Bound states of a network with seven attractive vertices and four leads

The wires are AC, BD, CD, GH of length 1; AB, CE, EF, EG, GI of length 2. Half-infinite leads start at A, F, H and I. A continuous ψ has the energy ∫ψ′² + Σαψ(vertex)², with α = −3/2 at A and H; α = −1 at F; α = −1/2 at B, C, D and I; α = 0 at E and G. Count the levels λ = −κ² below the continuum, and bound them.

Bounds on λ and κ are rounded outwards (lower ones down, upper ones up), and for the supersolution κ coth κℓ is rounded down and κ/sinh κℓ up. Percentages and factors come from the printed bounds, and are rounded up.

For given vertex values, named after the vertices, the least energy is approached with ψ linear on the wires and nearly constant on the leads:

B² + 2C² + 3D²/2 + 3E²/2 − F²/2 + 2G² − H²/2 − AB − 2AC − 2BD − 2CD − CE − EF − EG − 2GH − GI
= −(1/2)(F + E)² − (1/2)(H + 2G)² + (B − A/2 − D)² − (1/4)(A + 4C + 2D)² + (3/2)(D + 2C/3)² + (16/3)(C − 3E/32)² + (125/64)(E − 32G/125)² + (484/125)(G − 125I/968)² − (125/1936)I².

With four negative squares, there are exactly four negative levels.

Cutting every wire at its midpoint lowers all levels, and forcing ψ = 0 at a vertex's neighbours raises the lowest. Either way, each attractive vertex is left at the centre of a star, whose κ solves one equation.

vertex | cut star | pinned star
A | κ[1 + tanh(κ/2) + tanh(κ)] = 3/2, κ ≤ 0.752 | unbound: Σ1/ℓ = 3/2 ≥ 3/2
B | κ[tanh(κ/2) + tanh(κ)] = 1/2, κ ≤ 0.602 | unbound: Σ1/ℓ = 3/2 ≥ 1/2
C | κ[2 tanh(κ/2) + tanh(κ)] = 1/2, κ ≤ 0.514 | unbound: Σ1/ℓ = 5/2 ≥ 1/2
D | κ[2 tanh(κ/2)] = 1/2, κ ≤ 0.723 | unbound: Σ1/ℓ = 2 ≥ 1/2
F | κ[1 + tanh(κ)] = 1, κ ≤ 0.64 | κ[1 + coth(2κ)] = 1, κ ≥ 0.398
H | κ[1 + tanh(κ/2)] = 3/2, κ ≤ 1.021 | κ[1 + coth(κ)] = 3/2, κ ≥ 0.437
I | κ[1 + tanh(κ)] = 1/2, κ ≤ 0.37 | unbound: Σ1/ℓ = 1/2 ≥ 1/2

So −1.05 ≤ λ₁ ≤ −0.190.

For given vertex values, the least energy plus κ²∫ψ² is a quadratic form. Its matrix Q has the diagonal α + κ×(leads) + Σκ coth κℓ and the off-diagonals −κ/sinh κℓ. At κ = 0.7, (κ coth κℓ, κ/sinh κℓ) is (1.158, 0.923) for ℓ = 1; (0.790, 0.368) for ℓ = 2. Rounded down and applied to (5, 5, 4, 5, 3, 3, 8, 21, 3), Q gives

A: 1.148×5 − 0.368×5 − 0.923×4 = 0.208
B: 1.448×5 − 0.368×5 − 0.923×5 = 0.785
C: 2.606×4 − 0.923×(5 + 5) − 0.368×3 = 0.09
D: 1.816×5 − 0.923×(5 + 4) = 0.773
E: 2.370×3 − 0.368×(4 + 3 + 8) = 1.59
F: 0.490×3 − 0.368×3 = 0.366
G: 2.738×8 − 0.368×(3 + 3) − 0.923×21 = 0.313
H: 0.358×21 − 0.923×8 = 0.134
I: 0.990×3 − 0.368×8 = 0.026

Such a positive vector with no negative row (a supersolution) makes Q positive semidefinite, so λ₁ ≥ −0.49. In general Q has one negative pivot for each level below −κ². Take the pivots from A to I.

At κ = 0.689 they are 1.12, 1.31, 1.76, 0.416, 2.13, 0.407, 2.64, 0.019, 0.021, and at 0.688 the negative one is I's −0.083, so −0.4748 ≤ λ₁ ≤ −0.4733.
At κ = 0.63 they are 0.999, 1.22, 1.51, 0.057, 0.397, −0.010, 16.4, 0.205, 0.859, and at 0.629 the negative ones are F's −0.93 and H's −0.024, so −0.3969 ≤ λ₂ ≤ −0.3956.
At κ = 0.462 they are 0.667, 0.921, 0.447, −5.29, 1.95, −0.00015, 63.9, 0.018, 0.591, and at 0.461 the negative ones are D's −5.4, F's −0.0019 and H's −0.10, so −0.21345 ≤ λ₃ ≤ −0.21252.
At κ = 0.0578 they are 0.061, −3.07, 7.35, 1.45, 1.46, −0.610, 1.88, −0.972, 1.6×10⁻⁵, and at 0.0577 the negative ones are B's −3.1, F's −0.61, H's −0.97 and I's −0.00010, so −0.003341 ≤ λ₄ ≤ −0.003329.

Against those upper bounds, κ² of the deepest cut stars overstates the binding energies by at most a factor of 2.3, 43%, a factor of 2.5 and a factor of 124, and the supersolution, with κ set just above the numerical ground state's, overstates the first by at most 3.6%.